Quenched free energy of a disordered interface between two walls

An interface has heights 0 to 3, and at each step stays level, with weight x, or moves by one. It then gains the weight u at height 0 or v at height 3. Steps are independently of type A with v = 3, B with v = 6 or C with v = 2, equally likely, and x = 2 and u = 1 throughout. Bound γ = lim ⟨ln Z⟩/N = −βf per step.

Bounds are rounded outwards (lower ones down, upper ones up), as are the least and greatest ratios below. Gaps come from the printed numbers.

The state is the height. From the old state (row) to the new (column), the transfer matrices are A = [2 1 0 0; 1 2 1 0; 0 1 2 3; 0 0 1 6], B = [2 1 0 0; 1 2 1 0; 0 1 2 6; 0 0 1 12] and C = [2 1 0 0; 1 2 1 0; 0 1 2 2; 0 0 1 4].

By Jensen, averaging Z itself bounds γ from above: (1/3)A + (1/3)B + (1/3)C = [6 3 0 0; 3 6 3 0; 0 3 6 11; 0 0 3 22]/3 has the characteristic polynomial 3λ⁴ − 40λ³ + 151λ² − 188λ + 55 and top eigenvalue 7.9662, so γ ≤ 2.0753. Multiplying each type's matrix by some c > 0 only adds ⟨ln c⟩ to γ, but can improve this annealed bound (Morita). Annealing shifts the types' frequencies to 0.279, 0.524 and 0.197, and c = (6, 3, 8) counters that. It gives [34 17 0 0; 17 34 17 0; 0 17 34 52; 0 0 17 104]/3, with eigenvalue 38.4606, and subtracting (1/3) ln 6 + (1/3) ln 3 + (1/3) ln 8 leaves γ ≤ 1.9931. Such weights on runs of 2 and 3 steps give 1.9926 and 1.9926. From below, ln Z is convex in the entries' logarithms, so each entry may be replaced by its geometric mean: [2 1 0 0; 1 2 1 0; 0 1 2 3.30193; 0 0 1 6.60385] has eigenvalue 7.25652, and γ ≥ 1.9819.

End the product of matrices with the column e = (1, 1, 4, 3), which doesn't change γ. A step M after the k steps W multiplies Z by a weighted mean of the ratios of WMe's components to We's, whatever came earlier. So the mean logarithms of the least and greatest ratio bound γ.
k = 0: Ae = (3, 7, 18, 22): 3 to 22/3; Be = (3, 7, 27, 40): 3 to 40/3; Ce = (3, 7, 15, 16): 3 to 7. So ln 3 ≤ γ ≤ (1/3) ln(22/3) + (1/3) ln(40/3) + (1/3) ln 7, or 1.098 ≤ γ ≤ 2.177.
k = 1: AAe = (13, 35, 109, 150): 13/3 to 75/11; ABe = (13, 44, 181, 267): 13/3 to 267/22; ACe = (13, 32, 85, 111): 13/3 to 111/22; BAe = (13, 35, 175, 282): 13/3 to 141/20; BBe = (13, 44, 301, 507): 13/3 to 507/40; BCe = (13, 32, 133, 207): 13/3 to 207/40; CAe = (13, 35, 87, 106): 13/3 to 53/8; CBe = (13, 44, 141, 187): 13/3 to 187/16; CCe = (13, 32, 69, 79): 13/3 to 79/16. So 1.466 ≤ γ ≤ 2.014.
k = 2: AAAe = (61, 192, 703, 1009): 61/13 to 6.727; AABe = (70, 282, 1207, 1783): 70/13 to 11.887; AACe = (58, 162, 535, 751): 58/13 to 751/150; ABAe = (61, 258, 1231, 1867): 61/13 to 6.993; ABBe = (70, 402, 2167, 3343): 70/13 to 12.521; ABCe = (58, 210, 919, 1375): 58/13 to 5.150; ACAe = (61, 170, 527, 723): 61/13 to 241/37; ACBe = (70, 242, 887, 1263): 70/13 to 421/37; ACCe = (58, 146, 407, 543): 58/13 to 181/37; BAAe = (61, 192, 1153, 1909): 61/13 to 6.770; BABe = (70, 282, 2008, 3385): 70/13 to 12.004; BACe = (58, 162, 868, 1417): 58/13 to 5.025; BBAe = (61, 258, 2077, 3559): 61/13 to 7.020; BBBe = (70, 402, 3688, 6385): 70/13 to 12.594; BBCe = (58, 210, 1540, 2617): 58/13 to 5.162; BCAe = (61, 170, 845, 1359): 61/13 to 151/23; BCBe = (70, 242, 1448, 2385): 70/13 to 265/23; BCCe = (58, 146, 644, 1017): 58/13 to 113/23; CAAe = (61, 192, 553, 709): 61/13 to 709/106; CABe = (70, 282, 940, 1249): 70/13 to 11.784; CACe = (58, 162, 424, 529): 58/13 to 529/106; CBAe = (61, 258, 949, 1303): 61/13 to 6.968; CBBe = (70, 402, 1660, 2329): 70/13 to 137/11; CBCe = (58, 210, 712, 961): 58/13 to 961/187; CCAe = (61, 170, 421, 511): 61/13 to 511/79; CCBe = (70, 242, 700, 889): 70/13 to 889/79; CCCe = (58, 146, 328, 385): 58/13 to 385/79. The unrounded ratios give 1.574 ≤ γ ≤ 2.000.

Gaps are relative to the plain annealed bound's excess over the last row's midpoint, 0.0839.
k | sequences | γ ≥ | γ ≤ | gap | time
2 | 27 | 1.574 | 2.000 | 508% | <0.01 s
3 | 81 | 1.708 | 1.996 | 343% | <0.01 s
4 | 243 | 1.827 | 1.994 | 199% | <0.01 s
5 | 729 | 1.905 | 1.994 | 106% | <0.01 s
6 | 2,187 | 1.948 | 1.993 | 54% | 0.02 s
7 | 6,561 | 1.971 | 1.993 | 26% | 0.05 s
8 | 19,683 | 1.982 | 1.993 | 13% | 0.1 s
10 | 177,147 | 1.9902 | 1.9926 | 2.9% | 1 s

The periodic chain ABC = [14 14 6 2; 14 20 20 32; 6 17 68 208; 1 10 95 328] grows at 1.9896 per step, below γ. Long pure stretches, with eigenvalues 6.6742, 12.5727 and 4.8260, give 2.0013, above γ.